Overlapping pair projectors on a graph of six sites and eight bonds

Each site has d states, and Pᵢⱼ projects two sites on the pair state (i,j) = Σₖ|kk⟩/√d. Enclose the lowest eigenvalue E₀ of
  (a) H = −2P₁₂ − 2P₁₃ − 2P₁₄ − 2P₂₅ − 2P₃₄ − P₃₅ − P₄₅ − 2P₅₆, with d = 5
  (b) H = −P₁₂ − P₁₃ − P₁₄ − P₂₅ − P₃₄ − P₃₅ − P₄₅ − P₅₆, with d = 3
  (c) H = −2P₁₂ − P₁₃ − P₁₄ − 3P₂₅ − 3P₃₄ − P₃₅ − P₄₅ − 2P₅₆, with d = 5

Bounds, including intermediate ones, are rounded outwards (lower ones down, upper ones up). Percentages come from the rounded numbers as printed.

(a) Giving each term its own lowest eigenvalue, E₀ ≥ −14. Two projectors that share a site obey PP′P = P/d², so their ranges overlap by 1/d. Divide each bond's coupling into weights w for its two ends. Around one site, Σ wP is then at most the top eigenvalue of the Gram matrix with diagonal w and other entries √(ww′)/d. That matrix is diagonal plus rank one, so a number λ, no less than any w, is at least that eigenvalue if Σ w/(dλ − (d − 1)w) ≤ 1. Split −H into the left sides of
  (3/2)P₁₂ + P₁₃ + P₁₄ ≤ 1.73, as 1.5/2.65 + 1/4.65 + 1/4.65 ≤ 0.9962
  (1/2)P₁₂ + (1/2)P₂₅ ≤ 0.6, as 0.5/1 + 0.5/1 = 1
  P₁₃ + P₃₄ + (1/2)P₃₅ ≤ 1.26, as 1/2.3 + 1/2.3 + 0.5/4.3 ≤ 0.9859
  P₁₄ + P₃₄ + (1/2)P₄₅ ≤ 1.26, as 1/2.3 + 1/2.3 + 0.5/4.3 ≤ 0.9859
  (3/2)P₂₅ + (1/2)P₃₅ + (1/2)P₄₅ + 2P₅₆ ≤ 2.26, as 1.5/5.3 + 0.5/9.3 + 0.5/9.3 + 2/3.3 ≤ 0.9967
So E₀ ≥ −7.11.

For an upper bound, take 5a + b + c with a = (1,2)(3,4)(5,6), b = (1,3)(2,4)(5,6), c = (1,4)(2,3)(5,6). Two such products, drawn together, form loops, and overlap by d^(loops − pairs). Pᵢⱼ multiplies that by 1 if i and j are an odd number of steps apart on a loop, by 1/d if an even number, and by 1/d² if on different loops. So
  ⟨a|H|a⟩ = −(6 + 8/25) = −158/25
  ⟨a|b⟩ = 1/5, ⟨a|H|b⟩ = −(1/5)(8 + 2/5 + 4/25) = −214/125
  ⟨a|c⟩ = 1/5, ⟨a|H|c⟩ = −(1/5)(8 + 2/5 + 4/25) = −214/125
  ⟨b|H|b⟩ = −(4 + 10/25) = −22/5
  ⟨b|c⟩ = 1/5, ⟨b|H|c⟩ = −(1/5)(6 + 4/5 + 4/25) = −174/125
  ⟨c|H|c⟩ = −(4 + 10/25) = −22/5
and ⟨H⟩ = [25·(−158/25) + 10·(−214/125) + 10·(−214/125) − 22/5 + 2·(−174/125) − 22/5]/[25 + 10·(1/5) + 10·(1/5) + 1 + 2·(1/5) + 1] ≤ −6.4912.

Hence −7.11 ≤ E₀ ≤ −6.4912, a gap of 10% of the trial energy's depth below the spectrum's mean (at −14/25).

(b) Term by term, E₀ ≥ −8. Split −H into the left sides of
  P₁₂ + (1/2)P₁₃ + (1/2)P₁₄ ≤ 1.21, as 1/1.63 + 0.5/2.63 + 0.5/2.63 ≤ 0.9938
  (1/2)P₁₃ + (1/2)P₃₄ + (1/2)P₃₅ ≤ 5/6, as 0.5/1.5 + 0.5/1.5 + 0.5/1.5 = 1
  (1/2)P₁₄ + (1/2)P₃₄ + (1/2)P₄₅ ≤ 5/6, as 0.5/1.5 + 0.5/1.5 + 0.5/1.5 = 1
  P₂₅ + (1/2)P₃₅ + (1/2)P₄₅ + P₅₆ ≤ 1.58, as 1/2.74 + 0.5/3.74 + 0.5/3.74 + 1/2.74 ≤ 0.9974
So E₀ ≥ −1337/300 ≥ −4.4567.

For an upper bound, take 3a + b + c with a = (1,2)(3,4)(5,6), b = (1,2)(3,5)(4,6), c = (1,4)(2,5)(3,6). So
  ⟨a|H|a⟩ = −(3 + 5/9) = −32/9
  ⟨a|b⟩ = 1/3, ⟨a|H|b⟩ = −(1/3)(4 + 1/3 + 3/9) = −14/9
  ⟨a|c⟩ = 1/9, ⟨a|H|c⟩ = −(1/9)(6 + 2/3) = −20/27
  ⟨b|H|b⟩ = −(2 + 6/9) = −8/3
  ⟨b|c⟩ = 1/9, ⟨b|H|c⟩ = −(1/9)(6 + 2/3) = −20/27
  ⟨c|H|c⟩ = −(2 + 6/9) = −8/3
and ⟨H⟩ = [9·(−32/9) + 6·(−14/9) + 6·(−20/27) − 8/3 + 2·(−20/27) − 8/3]/[9 + 6·(1/3) + 6·(1/9) + 1 + 2·(1/9) + 1] = −284/75 ≤ −3.7866.

Hence −4.4567 ≤ E₀ ≤ −3.7866, a gap of 23% of the trial energy's depth below the spectrum's mean (at −8/9). Numerically (uncertified) E₀ ≈ −4.1342, so the upper bound has 52% of the slack.

(c) Term by term, E₀ ≥ −14. Split −H into the left sides of
  2P₁₂ + (3/2)P₂₅ ≤ 2.18, as 2/2.9 + 1.5/4.9 ≤ 0.9958
  P₁₃ + (3/2)P₃₄ + (1/2)P₃₅ ≤ 1.65, as 1/4.25 + 1.5/2.25 + 0.5/6.25 ≤ 0.9820
  P₁₄ + (3/2)P₃₄ + (1/2)P₄₅ ≤ 1.65, as 1/4.25 + 1.5/2.25 + 0.5/6.25 ≤ 0.9820
  (3/2)P₂₅ + (1/2)P₃₅ + (1/2)P₄₅ + 2P₅₆ ≤ 2.26, as 1.5/5.3 + 0.5/9.3 + 0.5/9.3 + 2/3.3 ≤ 0.9967
So E₀ ≥ −7.74.

For an upper bound, take 2a + b with a = (1,2)(3,4)(5,6), b = (1,6)(2,5)(3,4). So
  ⟨a|H|a⟩ = −(7 + 7/25) = −182/25
  ⟨a|b⟩ = 1/5, ⟨a|H|b⟩ = −(1/5)(10 + 4/25) = −254/125
  ⟨b|H|b⟩ = −(6 + 8/25) = −158/25
and ⟨H⟩ = [4·(−182/25) + 4·(−254/125) − 158/25]/[4 + 4·(1/5) + 1] = −5446/725 ≤ −7.5117.

Hence −7.74 ≤ E₀ ≤ −7.5117, a gap of 3.3% of the trial energy's depth below the spectrum's mean (at −14/25).